A moment hierarchy for spins 3/2 on a polyhedron of 9 quadrilaterals and 4 hexagons

All 19 sites have spin s = 3/2. H = Σ J Sᵢ·Sⱼ over 30 bonds:
J = 1 on the path 1–2–…–19, 1–4, 1–6, 2–9, 3–18, 4–19, 5–14, 7–14, 8–13, 10–17, 11–16, 12–15, 16–19
It has 2.7×10¹¹ states and 6 site symmetries. Enclose its ground-state energy E₀.

Bounds are rounded outwards (lower ones down, upper ones up). Gaps and percentages come from the printed bounds.

Luttinger–Tisza. As a matrix, J + diag(μ) ⪰ 0 for μ = 3 on {1,2,3,5…13,15,17,18,19} and 4 on {4,14,16}. Then H + ½Σ μSᵢ² is a sum of squares, and E₀ ≥ −½Σ μ s(s+1) = −½(16×3×3.75 + 3×4×3.75) ≥ −112.500. With s² instead, unentangled states have ⟨H⟩ ≥ −67.500.

Or split H into solvable pieces and their symmetry images, and add up the minima. S(A) sums the spins on the sites A:
  S₄·S(1,3,5,19) ≥ −(3/2)×(6 + 1) = −10.5; likewise S₁₄·S(5,7,13,15) and S₁₆·S(11,15,17,19)
  S₂·S(1,3,9) ≥ −(3/2)×(9/2 + 1) = −8.25; likewise S₈·S(7,9,13) and S₁₀·S(9,11,17)
  S₆·S(1,5,7) ≥ −(3/2)×(9/2 + 1) = −8.25; likewise S₁₂·S(11,13,15) and S₁₈·S(3,17,19)
So E₀ ≥ −3×10.5 − 3×8.25 − 3×8.25 = −81. Luttinger–Tisza's optimum would make S₄·S(1,3,5,19) ≈ −15.0, below its minimum.

Matrix-product states of spin 3/2 keeping 10, 30, 100 and 300 multiplets (36 s) certify E₀ ≤ −76.503, −77.560, −77.740 and −77.750. From below, minimize ⟨H⟩ over moments that obey ⟨O†O⟩ ≥ 0 for O in a growing span of operators, and two commutator conditions that any ground state meets. Quadratics are Sᵢ·Sⱼ, Sᵢ×Sⱼ and the symmetric traceless tensors SᵢᵃSⱼᵇ (also with i = j). Gaps are relative to the best trial energy, −77.750:
  the identity and the 19 spins, which is Luttinger–Tisza with the best μ (37 moments, <0.1 s): E₀ ≥ −112.500, gap 45%
  + quadratics on the 30 bonds (370 moments, 0.2 s): E₀ ≥ −79.160, gap 1.8%
  + quadratics on 78 pairs within distance 2 (1448 moments, 3 s): E₀ ≥ −78.386, gap 0.82%
  + ⟨[H, Sᵢ·Sⱼ×Sₖ]⟩ = 0 on connected sites (1448 moments, 3 s): no gain at this precision
  + ⟨[O†, [H, O]]⟩ ≥ 0 on bonds (1448 moments, 2 s): no gain at this precision
So −4.1256 ≤ E₀/19 ≤ −4.0921. Entanglement gains at least −67.5 + 77.75 = 10.25, and the enclosure's width, 0.636, is 6.2% of that.

The quadratics gain 34.114 in reaching −78.386. That bound falls to −81.364 (9% of the gain lost) without Sᵢ·Sⱼ, falls to −98.470 (59% of the gain lost) without Sᵢ×Sⱼ and barely changes without the tensors.

Uncertified mean ⟨Sᵢ·Sⱼ⟩ in the last relaxation (trial state in brackets), for 48 of the 171 pairs:
  distance 1: −2.67 (−2.64) on 6 pairs like 1–2, −2.56 (−2.55) on 6 pairs like 1–4, −2.64 (−2.62) on 6 pairs like 1–6, −2.60 (−2.58) on 3 pairs like 2–9, −2.54 (−2.52) on 6 pairs like 4–5, −2.72 (−2.69) on 3 pairs like 5–6
  distance 2: 2.14 (2.13) on 3 pairs like 1–3
  distance 3: −1.98 (−1.96) on 6 pairs like 1–8
  distance 4: 1.91 (1.84) on 3 pairs like 1–11
  distance 5: −1.89 (−1.83) on 6 pairs like 1–12
The pieces' gap of 4.2% arises as the trial state's unrounded correlations give S₄·S(1,3,5,19) ≈ −10.13 against −10.5, S₂·S(1,3,9) ≈ −7.86 against −8.25 and S₆·S(1,5,7) ≈ −7.93 against −8.25.

With ⟨H⟩ at most the trial energy, quadratics and commutators certify that in any ground state ⟨Sᵢ·Sⱼ⟩, averaged over the 6 pairs like 4–5, is in [−2.63, −2.36], below the unentangled limit −2.25. Likewise 1.7 ≤ S(S+1) ≤ 9.7, so the total spin is between 3/2 and 5/2. As no loop is frustrated, Lieb–Mattis does better, and gives exactly 3/2.